Ising network of six spins with a uniform cavity mode

With Pauli matrices X, Y, Z, and no cut-off on the quanta, whose energy is the unit,
H = h + a†a + gV(a + a†), g = 0.2,
h = 0.25(X₁ + X₂ + X₃ + X₄ + X₅ + X₆) + Z₁Z₂ + Z₂Z₃ + Z₂Z₄ + Z₂Z₅ + Z₂Z₆ + Z₃Z₄ + Z₃Z₅ + Z₄Z₅,
V = Z₁ + Z₂ + Z₃ + Z₄ + Z₅ + Z₆.
Enclose the lowest energy E.

Bounds are rounded outwards (lower ones down, upper ones up). Gaps come from the printed numbers.

h has the lowest level −4.279. With |A|² = A†A, dropping |a + gV|² leaves h − 0.04V² ≥ −4.4492, where
V² = 6 + 2(Z₁Z₂ + Z₁Z₃ + Z₁Z₄ + Z₁Z₅ + Z₁Z₆ + Z₂Z₃ + Z₂Z₄ + Z₂Z₅ + Z₂Z₆ + Z₃Z₄ + Z₃Z₅ + Z₃Z₆ + Z₄Z₅ + Z₄Z₆ + Z₅Z₆).
The bound ignores the commutators
C = [h, V] = −0.5i(Y₁ + Y₂ + Y₃ + Y₄ + Y₅ + Y₆),
D = [V, C] = −X₁ − X₂ − X₃ − X₄ − X₅ − X₆,
C†C = 1.5 + 0.5(Y₁Y₂ + Y₁Y₃ + Y₁Y₄ + Y₁Y₅ + Y₁Y₆ + Y₂Y₃ + Y₂Y₄ + Y₂Y₅ + Y₂Y₆ + Y₃Y₄ + Y₃Y₅ + Y₃Y₆ + Y₄Y₅ + Y₄Y₆ + Y₅Y₆).

Eigenstates have ⟨[H, Va]⟩ = ⟨(C − V)a − gV²⟩ = 0. Adding cg times this and its adjoint turns the square into |a + g(1 − c)V − gcC|², and leaves h − g²[(1 + c²)V² − c(1 − c)D + c²C†C]. Its lowest level, a lower bound on E for any c, is at least −4.4469 at c = 0.03, −4.4457 at 0.05, −4.4441 at 0.1, −4.4443 at 0.15 and −4.4463 at 0.2 (near the best of eleven values tried, 20 ms in all). For c = 0.1 the operator is
h − 0.0404V² + 0.0036D − 0.0004C†C = −0.243 + 0.2464(X₁ + X₂ + X₃ + X₄ + X₅ + X₆) − 0.0002(Y₁Y₂ + Y₁Y₃ + Y₁Y₄ + Y₁Y₅ + Y₁Y₆ + Y₂Y₃ + Y₂Y₄ + Y₂Y₅ + Y₂Y₆ + Y₃Y₄ + Y₃Y₅ + Y₃Y₆ + Y₄Y₅ + Y₄Y₆ + Y₅Y₆) + 0.9192(Z₁Z₂ + Z₂Z₃ + Z₂Z₄ + Z₂Z₅ + Z₂Z₆ + Z₃Z₄ + Z₃Z₅ + Z₄Z₅) − 0.0808(Z₁Z₃ + Z₁Z₄ + Z₁Z₅ + Z₁Z₆ + Z₃Z₆ + Z₄Z₆ + Z₅Z₆).

The adiabatic bound works with the coordinate q = (a + a†)/2 instead. The zero-point energy of an oscillator of frequency κ gives a†a ≥ (1 − κ²)q² − (1 − κ)/2, and what is left can be minimized at each q. The lowest level of h + 0.4qV is concave in q, so it lies above its chords, and its slope is at most 2.4 in size. At q = 0, ±0.2, …, ±1.4 it is at least −4.28, −4.428, −4.585, −4.745, −4.908, −5.073, −5.242, −5.415. With κ = 0.6 the worst piece is −4.256 − 0.815q + 0.64q² − 0.2, at q ≈ 0.637, so E ≥ −4.716. A finer and wider grid gives −4.7148 at κ = 0.6, and a coherent state at q = 0.4 gives E ≤ −4.424.

Ritz gives −4.414 with 1 quantum, −4.4328 with 2 and −4.434877 with 4. From below, E ≥ x if every 64×64 pivot Fₙ = h + n − x − (n + 1)g²VFₙ₊₁⁻¹V is positive, where a completed square shows Fₙ ≥ n/2 for large n. With that and Ritz at 17 quanta, E is in [−4.4348880, −4.4348879] (60 ms). Relative to the shift from h's level (≈ 0.156) the gaps are 9.2% (square), 5.9% (commutator) and 179% (adiabatic).

uncertified means | h | V² | D | C†C
lowest level at c = 0 | −4.27 | 4.40 | 2.19 | 2.42
at c = 0.1 | −4.27 | 4.40 | 2.16 | 2.42
Ritz state, with ⟨a†a⟩ ≈ 0.16 | −4.27 | 4.37 | 2.09 | 2.44

As g varies, with the lower bounds on the left:
g | square | commutator (c) | adiabatic (κ) | E | coherent state
0.05 | −4.290 | −4.290 (0.1) | −4.373 (0.9) | [−4.289, −4.288] | −4.283
0.1 | −4.321 | −4.320 (0.1) | −4.478 (0.8) | [−4.318, −4.317] | −4.310
0.15 | −4.374 | −4.371 (0.1) | −4.592 (0.7) | [−4.366, −4.365] | −4.357
0.2 | −4.450 | −4.445 (0.1) | −4.715 (0.6) | [−4.435, −4.434] | −4.424
0.3 | −4.686 | −4.674 (0.1) | −5.006 (0.4) | [−4.650, −4.649] | −4.629
0.4 | −5.139 | −5.120 (0.1) | −5.415 (0.2) | [−5.053, −5.052] | −4.970